Grand potential of free fermions on a two-dimensional net with coordination 2, 4 and 5 at T = 1

The infinite net has sites A, B, C and D in each cell (r₁,r₂). The bonds are A–B, A–C(−1,0), B–C, B–C(−1,0), B–D, B–D(0,−1), C–D, C–D(0,−1) and their translates, where a bare letter means cell 0. Spinless fermions hop with the one-particle matrix h, whose elements are −1 on every bond, with site energies −1 on A, B, C and 1 on D measured from the chemical potential. With Boltzmann's constant 1, bound W = −1/4 − T ln 2 − Ω, where Ω is the grand potential per site.

Bounds are rounded outwards (lower ones down, upper ones up), and the gaps between them come from the printed numbers.

Over h's eigenvalues ε, Ω = ⟨ε⟩/2 − T⟨ln 2cosh(ε/2T)⟩. So W is the mean of g(x) = ln cosh((1/2)√x) over the spectrum of x = h². As a sum of T ln(1 + x/ν²) over Matsubara frequencies ν, g has derivatives of alternating sign. The absolute entries of h map the site weights (1, 2, 2, 2) to (5, 11, 11, 10), at most 11/2 times as much, so x ≤ 121/4.

Summing the squares in a row of hᵏ gives the diagonal of h²ᵏ.
At A, h²: 3×1² = 3; h⁴: 3×3² + 6×1² = 33; h⁶: 2×12² + 9² + 2×6² + 4×3² + 12×1² = 489; h⁸: 2×45² + 33² + 2×26² + 4×17² + 4×8² + 4×6² + 4×5² + 6×2² + 14×1² = 8185.
At B and C, h²: 6×1² = 6; h⁴: 6² + 4² + 2×3² + 11×1² = 81; h⁶: 18² + 15² + 14² + 12² + 2×11² + 3×6² + 6×3² + 4×2² + 13×1² = 1322; h⁸: 81² + 66² + 57² + 45² + 2×29² + 2×27² + 26² + 2×22² + 4×21² + 2×10² + 9² + 2×8² + 2×7² + 6×6² + 2×5² + 2×4² + 2×3² + 6×2² + 11×1² = 23597.
At D, h²: 5×1² = 5; h⁴: 5² + 2×2² + 12×1² = 45; h⁶: 4×11² + 8×3² + 6×2² + 9×1² = 589; h⁸: 45² + 4×27² + 2×26² + 4×21² + 4×17² + 4×7² + 2×6² + 6×4² + 8×3² + 4×2² + 12×1² = 9677.

For k = 0, 1, …, the moments mₖ = ⟨xᵏ⟩ begin 1, 5, 60, 1861/2, 16264, 609475/2, 11941323/2, 241313509/2. The means of (121/4 − x)xᵏ begin 101/4, 365/4, 1769/2, 95069/8, 374497/2, 25981183/8.

A Gauss, Radau or Lobatto rule replaces the spectrum by a few weighted nodes with the same moments up to order K, fixing none, one or both ends of x's range as nodes. The others are the roots of a polynomial that is orthogonal under the weight which vanishes at those ends. The rule integrates a Hermite interpolant of g, whose remainder has one sign, so rules with a node at 0 give lower bounds and the others upper bounds.
K = 1: Lobatto gives (101/121) g(0) + (20/121) g(121/4), so W ≥ 0.340.
   Gauss gives g(5), so W ≤ 0.527.
K = 2: Radau gives (7/12) g(0) + (5/12) g(12), so W ≥ 0.445.
   Radau gives 0.9480 g(365/101) + 0.05204 g(121/4) ≈ 0.3760 + 0.1073, so W ≤ 0.484.
K = 3: Lobatto gives 0.5235 g(0) + 0.457943 g(3538/365) + 0.0185484 g(121/4) ≈ 0 + 0.415370 + 0.038227, so W ≥ 0.4535.
   Gauss, from the roots of 70x² − 1261x + 2105, gives 0.7804 g(1.862) + 0.2196 g(16.15) ≈ 0.1691 + 0.2930, so W ≤ 0.4621.
K = 4: Radau, from the roots of 4210x² − 101960x + 440039, gives 0.4155 g(0) + 0.4523 g(5.620) + 0.13216 g(18.599) ≈ 0 + 0.2630 + 0.1951, so W ≥ 0.4581.
   Radau, from the roots of 448226x² − 7019229x + 9665297, gives 0.73346 g(1.5256) + 0.259493 g(14.1344) + 0.007050 g(121/4) ≈ 0.13179 + 0.31390 + 0.01453, so W ≤ 0.4603.
K = 5: Lobatto, from the roots of x² − 21.76979x + 80.78636, gives 0.3838 g(0) + 0.450155 g(4.74530) + 0.1633026 g(17.02449) + 0.002768 g(121/4) ≈ 0 + 0.226563 + 0.226322 + 0.005705, so W ≥ 0.45859.
   Gauss, from the roots of 365678x³ − 11125694x² + 79105142x − 68247449, gives 0.6295 g(0.9983) + 0.28462 g(9.2789) + 0.08589 g(20.15) ≈ 0.07549 + 0.24943 + 0.13420, so W ≤ 0.45912.

Gaps are relative to the last row's midpoint, W ≈ 0.459, and K = 9 is skipped.
K | W ≥ | W ≤ | gap/W
6 | 0.45889 | 0.45903 | 0.031%
7 | 0.458925 | 0.458962 | 0.0081%
8 | 0.4589481 | 0.4589565 | 0.0018%
10 | 0.45895148 | 0.45895211 | 0.00014%
11 | 0.45895161 | 0.45895180 | 4.1×10⁻⁵%
These rules and 20 exact moments took 0.2 s. The high-temperature series begins 5/8 − 5/16 + 1861/5760 − 34561/80640 ≈ 0.2070, with growing terms from the second on. At K = 8, knowing only x ≤ 121/2 gives W ≤ 0.4589589, and having no ceiling W ≤ 0.4589618, which multiply the gap by 1.3 and 1.6.

Now reverse the hopping's sign on the bond C–D and its translates.
At A, h²: 3×1² = 3; h⁴: 3×3² + 6×1² = 33; h⁶: 2×12² + 9² + 2×4² + 2×3² + 14×1² = 433.
At B and C, h²: 6×1² = 6; h⁴: 6² + 2×3² + 2² + 11×1² = 69; h⁶: 15² + 14² + 2×12² + 9² + 7² + 3×4² + 3² + 18×1² = 914.
At D, h²: 5×1² = 5; h⁴: 5² + 12×1² = 37; h⁶: 2×9² + 2×7² + 5² + 4×3² + 12×1² = 333.
The moments become 1, 5, 52, 1297/2, 8936, 260855/2, …, first differing at m₂. With the same K for both models, it takes K = 3 to prove that this lowers Ω, by W ≥ 0.4650 against the old bound, W ≤ 0.4621.